The occupation of π₈ in phenalenone from density matrices under an energy cap

Phenalenone, C₁₃H₈O, has the SMILES O=C1C=Cc2cccc3cccc1c23, whose order numbers its heavy atoms. It is held planar, with these (y, z) in Å: O1 (−0.09, 3.64), C2 (0.35, 2.49), C3 (1.79, 2.21), C4 (2.28, 0.94), C5 (1.41, −0.22), C6 (1.91, −1.51), C7 (1.04, −2.63), C8 (−0.33, −2.45), C9 (−0.89, −1.14), C10 (−2.29, −0.92), C11 (−2.80, 0.37), C12 (−1.93, 1.48), C13 (−0.55, 1.30), C14 (−0.01, −0.02). Hydrogens lie on the outer bisectors, with C–H = 1.09 Å. Ĥ is the Coulomb Hamiltonian of 8 of its 14 valence π electrons (86 electrons in all are frozen) in 8 orbitals: π₄² π₅² π₆² π₇² of Hartree–Fock (RHF) in 6-31G, and the lowest 4 of the 7 virtual π combinations closest to the STO-3G space. Its rounded integrals define a finite-basis problem, not the continuum one. Energies are in mEh, with totals counted from E(RHF) = −571.614 Eh. The Fock levels are π₄ −422 (21% on C8), π₅ −360 (21% on C3), π₆ −337 (21% on C9), π₇ −293, π₈ 87, π₉ 195 (24% on C14), π₁₀ 222 (20% on C10) and π₁₁ 236. Percentages are uncertified weights of orbitals on atoms and, below, of vectors in excitations i → a of the RHF determinant (only the largest are listed).

ψ is the lowest of 1764 ¹A′ states (in Cs), and A is the occupation of π₈, the number of electrons in that orbital. Operators are projected on these states. Enclose ⟨A⟩ in ψ by semidefinite programs over the 1108 elements of the one- and two-electron density matrices, given the electron number N, the spin S and an upper bound U on the energy. Bounds are rounded outwards. Widths are taken from the printed bounds; other table entries, intermediate steps and diagnostics use unrounded values.

The one-electron matrix of A has the rounded eigenvalues 0 (×7), 1. Filling the unrounded ones from either end with 4 pairs gives A₋ = 0 ≤ A ≤ A₊ = 2. Every state has ⟨O†O⟩ ≥ 0 for O ~ aa (D), a†a† (Q) and a†a (G), and ⟨O†O + OO†⟩ ≥ 0 for aaa (T1). For O ~ a†a that keep its spin and spatial symmetry, the eigenstate ψ also obeys 28 Brillouin equations ⟨[Ĥ, O]⟩ = 0 (B) and, being the lowest, stability, ⟨[O†, [Ĥ, O]]⟩ ≥ 0 (St). So ⟨A⟩ lies between the extremes of A over all density matrices that pass these tests and have ⟨Ĥ⟩ ≤ U; no gap is needed. With U = −54.42, from full CI, verified dual solutions give these intervals, whose widths are in units of 0.0711, the distance from RHF's 0 to the uncertified true 0.0711:
conditions | largest block | seconds | energy ≥ | ⟨A⟩ | width
D and occupations ≤ 2 | 36 | 1.4 | −1331 | [A₋, A₊] | 28
DQ | 36 | 2.5 | −281 | [A₋, 1.81] | 25
DQG | 64 | 4.1 | −67 | [0.01, 0.25] | 3.4
DQG + B | 64 | 4.3 | −67 | [0.01, 0.25] | 3.4
DQG + T1 | 168 | 10 | −58.1 | [0.03, 0.16] | 1.8
DQG + T1 + B | 168 | 10 | −58.1 | [0.03, 0.16] | 1.8

B removes under 3% of the DQG width. It cannot raise the energy bound, since the relaxed set is closed under orbital rotations. T1 takes the distance from that bound to U from 12.58 to 3.68, for which a square-root law predicts a width of 0.24×√(3.68/12.58) ≈ 0.13; it is 0.13. Keeping occupations between 0 and 2, DQG + B gives [0.00, 0.34] without D, [0.00, 0.28] without Q and [A₋, 1.81] without G.

On states of this N and S, with the squares O†O sorted by O's spin, the DQG certificates read, with rounded multipliers, A − 0.01 ⪰ 0.00135(U − Ĥ) + squares, whose mean in ψ includes 39% from singlet G, 28% from triplet G and 16% from triplet D; and 0.25 − A ⪰ 0.00904(U − Ĥ) + squares, whose mean in ψ includes 47% from singlet G, 20% from triplet G and 16% from singlet D. DQG's extreme one-electron density matrices (uncertified) differ most in:
element | of A | at the minimum | in ψ | at the maximum
π₈ | 1 | 0.012 | 0.071 | 0.242
π₇ | 0 | 1.976 | 1.932 | 1.787
π₄–π₈ | 0 | 0.004 | 0.027 | 0.066
π₇–π₁₁ | 0 | 0.011 | 0.023 | 0.051
The minimum has |⟨[Ĥ, O]⟩| = 5.3 for the rotation of π₄ into π₈, and a violated doublet T1 condition, led by a(π₇) a(π₇) a(π₁₁). The maximum has |⟨[Ĥ, O]⟩| = 15 for the rotation of π₄ into π₈, and a violated doublet T1 condition, led by a(π₆) a(π₆) a(π₉).

Looser caps give these intervals, beside the extremes over genuine states under the same cap:
cap U | all ¹A′ states (uncertified) | DQG | DQG + B | DQG + B + St
none | – | [A₋, A₊] | [A₋, A₊] | [A₋, 1.96]
0 (RHF) | [0.00, 0.52] | [A₋, 0.63] | [A₋, 0.63] | [A₋, 0.63]
−51.2 (CISD) | [0.03, 0.14] | [0.00, 0.28] | [0.00, 0.27] | [0.00, 0.27]
−54.42 (full CI) | [0.0679, 0.0744] | [0.01, 0.25] | [0.01, 0.25] | [0.01, 0.25]